10 to 42 fermions held together by springs and a Gaussian core in two dimensions

N identical fermions move in the two-dimensional continuum at zero total momentum, with H = Σpᵢ²/2m + Σv(rᵢⱼ) over all pairs and v(r) = r² + 2 exp(−(r/0.5)²). Units are ħ = m = 1. They have four spin states. Bound the bottom E of the spectrum when these hold 3 + 3 + 2 + 2, 7 + 5 + 2 + 1, 5 + 5 + 5 + 4 or 17 + 14 + 9 + 2 particles.

Bounds are rounded outwards (lower ones down, upper ones up), with each boson energy in the summary rounded up. Gaps come from the printed numbers.

Pairs. At zero total momentum H is the sum over pairs of ap² + v with a = 2/N (Hall–Post), so an even pair is above that operator's lowest even level, and an odd pair above its lowest odd one. Even pairs outnumber odd ones by at most Σ(column − row) over the Young diagram whose columns are the spin populations.
Stars. H is also half the sum, over each choice of a central particle, of the others moving independently around it in ap² + v with a = 1/(N − 1) (Lévy-Leblond). They must fill its levels by Pauli's rule. Let Fₙ be the sum of the lowest n states; labels such as 1p count the levels within a partial wave. A spin state with n particles then contributes [(N − n)Fₙ + nFₙ₋₁]/2.
Upper bounds come from determinants of oscillator orbitals, the lowest being exp(−r²/2s), filled in the order x, y, xx, xy, …. With Q quanta, their internal kinetic energy is (Q + (N − 1))/2s, and their potential energy is a sum of Talmi integrals Iₖ, the means of v in the densities r²ᵏ exp(−r²/2s). As v is convex in r², any tangent α + λr² lies below it, and that solvable problem bounds E from the same side (envelope theory).

N = 3 + 3 + 2 + 2. At a = 1/5 the even and odd levels are at least 1.463 and 2.006. The diagram gives 5, so at least 20 of the 45 pairs are odd, and E ≥ 25 × 1.463 + 20 × 2.006 ≥ 76.69. At a = 1/9 the lowest states are at or above 1.303 (1s) and 1.624 (1p ×2), so E ≥ 7 F₃ + 11 F₂ + 2 F₁ = 7 × 4.551 + 11 × 2.927 + 2 × 1.303 ≥ 66.66. The determinant has Q = 6 and ⟨H⟩ = 7.5/s + (87/4)I₀ + (33/2)I₁ + (27/4)I₂. At s = 0.277, I₀, I₁, … ≈ 1.176, 1.301, 1.722, so ⟨H⟩ ≈ 27.08 + 58.67 and E ≤ 85.75. The tangent at r = 0.928 has α ≈ 0.2837 and λ ≈ 0.7447, so E ≥ 45α + 15√(20λ) ≥ 70.65.

N = 7 + 5 + 2 + 1. At a = 2/15 the even and odd levels are at least 1.347 and 1.728. The diagram gives −20, so on average at least 62.5 of the 105 pairs are odd, and E ≥ 42.5 × 1.347 + 62.5 × 1.728 ≥ 165.2. At a = 1/14 the lowest states are at or above 1.213 (1s), 1.419 (1p ×2), 1.785 (1d ×2), 2.140 (2s) and 2.231 (1f ×2), so E ≥ 4 F₇ + 3.5 F₆ + 5 F₅ + 2.5 F₄ + 6.5 F₂ + 8 F₁ = 4 × 11.992 + 3.5 × 9.761 + 5 × 7.621 + 2.5 × 5.836 + 6.5 × 2.632 + 8 × 1.213 ≥ 161.6. The determinant has Q = 18 and ⟨H⟩ = 16/s + (4085/128)I₀ + (6709/128)I₁ − (927/64)I₂ + (2453/64)I₃ − (1591/128)I₄ + (1185/128)I₅. At s = 0.22, I₀, I₁, … ≈ 1.16464, 1.14255, 1.41513, 1.79447, 2.21249, 2.64452, so ⟨H⟩ ≈ 72.73 + 142.32 and E ≤ 215.1. The tangent at r = 0.963 has α ≈ 0.2307 and λ ≈ 0.8041, so E ≥ 105α + 32√(30λ) ≥ 181.3.

N = 5 + 5 + 5 + 4. At a = 2/19 the even and odd levels are at least 1.291 and 1.596. The diagram gives −9, so at least 90 of the 171 pairs are odd, and E ≥ 81 × 1.291 + 90 × 1.596 ≥ 248.2. At a = 1/18 the lowest states are at or above 1.170 (1s), 1.327 (1p ×2) and 1.627 (1d ×2), so E ≥ 21 F₅ + 15 F₄ + 2 F₃ = 21 × 7.078 + 15 × 5.451 + 2 × 3.824 ≥ 238.0. The determinant has Q = 22 and ⟨H⟩ = 20/s + (117/2)I₀ + (131/2)I₁ + (53/4)I₂ + 18I₃ + (63/4)I₄. At s = 0.204, I₀, I₁, … ≈ 1.168, 1.105, 1.334, 1.674, 2.056, so ⟨H⟩ ≈ 98.0 + 220.9 and E ≤ 318.9. The tangent at r = 0.919 has α ≈ 0.2987 and λ ≈ 0.7271, so E ≥ 171α + 40√(38λ) ≥ 261.3.

N = 17 + 14 + 9 + 2. At a = 1/21 the even and odd levels are at least 1.145 and 1.278. The diagram gives −226, so on average at least 543.5 of the 861 pairs are odd, and E ≥ 317.5 × 1.145 + 543.5 × 1.278 ≥ 1058. At a = 1/41 the lowest states are at or above 1.054 (1s), 1.115 (1p ×2), 1.261 (1d ×2), 1.462 (1f ×2), 1.606 (2s), 1.701 (1g ×2), 1.714 (2p ×2), 1.892 (2d ×2), 1.964 (1h ×2) and 2.110 (2f ×2), so E ≥ 12.5 F₁₇ + 8.5 F₁₆ + 14 F₁₄ + 7 F₁₃ + 16.5 F₉ + 4.5 F₈ + 20 F₂ + F₁ = 12.5 × 26.988 + 8.5 × 24.878 + 14 × 20.950 + 7 × 19.058 + 16.5 × 12.037 + 4.5 × 10.336 + 20 × 2.169 + 1 × 1.054 ≥ 1265. The determinant has Q = 104 and ⟨H⟩ = 72.5/s + ⟨V⟩. At s = 0.134, ⟨H⟩ ≈ 541.0 + 1136.3 and E ≤ 1678. The tangent at r = 0.939 has α ≈ 0.2661 and λ ≈ 0.7648, so E ≥ 861α + 145√(84λ) ≥ 1391.

Summary. The first bound puts every pair in the even level. The gap is between the best lower bound and the upper one, relative to the trial state's kinetic energy.
N | no Pauli rule | parity | stars | envelope | upper bound | gap
3 + 3 + 2 + 2 | 65.83 | 76.69 | 66.66 | 70.65 | 85.75 | 33% (parity)
7 + 5 + 2 + 1 | 141.4 | 165.2 | 161.6 | 181.3 | 215.1 | 46% (envelope)
5 + 5 + 5 + 4 | 220.7 | 248.2 | 238.0 | 261.3 | 318.9 | 59% (envelope)
17 + 14 + 9 + 2 | 985 | 1058 | 1265 | 1391 | 1678 | 53% (envelope)
Subtracting the energy of a Gaussian state of as many bosons proves that antisymmetry costs at least 76.69 − 68.03 = 8.66 for N = 10, 181.3 − 148.1 = 33.2 for N = 15, 261.3 − 233.2 = 28.1 for N = 19 and 1391 − 1086 = 305 for N = 42.